A Delsarte–Yudin test of the mirrors of the reflection group G(4, 4, 8) as a ground state of −r on ℂP⁷

N = 112 pure states of a system with 8 levels act as classical particles. Unit vectors x and y have the distance r = √(1 − |⟨x,y⟩|²). The energy E sums −r over all 6216 pairs, and E₀ is its minimum. The candidate is the states (|i⟩ + ω|j⟩)/√2 with i < j and ω⁴ = 1.

Bounds are rounded outwards (lower ones down, upper ones up). Unlike other decimals, differences from a bound (also as percentages) use its printed value, and shares of the slack are rounded so that they add up.

On the same two levels, the other phases give |1 + ω|²/4 = 1/2, 0, 1/2. The 48 states that share one level give 1/4, and the rest are orthogonal.

With t = |⟨x,y⟩|², a pair has f(t) = −(1 − t)^(1/2). The zonal polynomials of ℂP⁷ are P₁ = (8t − 1)/7, P₂ = (45t² − 18t + 1)/28, P₃ = (220t³ − 165t² + 30t − 1)/84, P₄ = (1001t⁴ − 1144t³ + 396t² − 44t + 1)/210, … Decimals are calculated from unrounded values, and then rounded.
t | partners n | f | P₁ | P₂ | P₃ | P₄
0 | 61 | −1 | −1/7 | 1/28 | −1/84 | 1/210
1/4 | 48 | −0.866025 | 1/7 | −11/448 | −1/224 | 67/17920
1/2 | 2 | −0.707107 | 3/7 | 13/112 | 1/336 | −13/1120
So E/N = ½ Σ n f = −51.9917. The candidate's structure factors S_k = 1 + Σ n P_k are S₁ = 0, S₂ = 125/56, S₃ = 11/168, S₄ = 4861/3360, so it's a 1-design. Any configuration's S_k are sums of squares, and for h = Σ c_k P_k,
2E/N = 112c₀ − h(1) + Σ n (f − h) + Σ_(k≥1) c_k S_k.
A bound needs h ≤ f and c₁, c₂, … ≥ 0.

Interpolating f at its own 0, 1/4, 1/4, 1/2, 1/2 gives Newton coefficients −1, 0.535898, 0.165808, 0.134979, 0.149501, and h = −0.933363 + 0.494132 P₁ + 0.126402 P₂ + 0.0596919 P₃ + 0.0313638 P₄. It proves E₀/N ≥ −52.158, and misses the candidate by (c₂S₂ + c₃S₃ + c₄S₄)/2 ≈ 0.166.

In an ideal 2-design, the 111 partners would have Σt = 13, Σt² = 19/9. Radau quadrature puts them at 0 and the root of 117t − 19, that is at 0, 0.1624, with weights 30.95, 80.05. Let h touch f nearby. The divided differences of f at 0, 1/5, 1/5 are
order 0: −1, −0.894427, −0.894427
order 1: 0.527864, 0.559017
order 2: 0.155765
Newton's products expand as
t = 1/8 + (7/8) P₁
t(t − 1/5) = 1/360 + (7/40) P₁ + (28/45) P₂
So h = −0.933584 + 0.48914 P₁ + 0.0969203 P₂. The slack f − h = t(t − 1/5)² f⁽³⁾(ξ)/6 is nonnegative, like every derivative of f. Hence E₀/N ≥ (112c₀ − h(1))/2 ≈ (112 × (−0.933584) − (−0.347524))/2, and
−52.107 ≤ E₀/N ≤ −51.991.

These bounds differ by 0.116, which is 60% of the 0.192 saved over random positions. Of the slack, 1.3% comes from t = 1/4, 4.8% from t = 1/2 and 93.9% from S₂. The candidate is not a ground state: numerical descent reaches a verified E/N ≤ −52.104, which is below the candidate's E/N by 0.112, or 97% of the gap. So −52.107 ≤ E₀/N ≤ −52.104.

Lower degrees give −52.15 (degree 1, contacts at 0.117).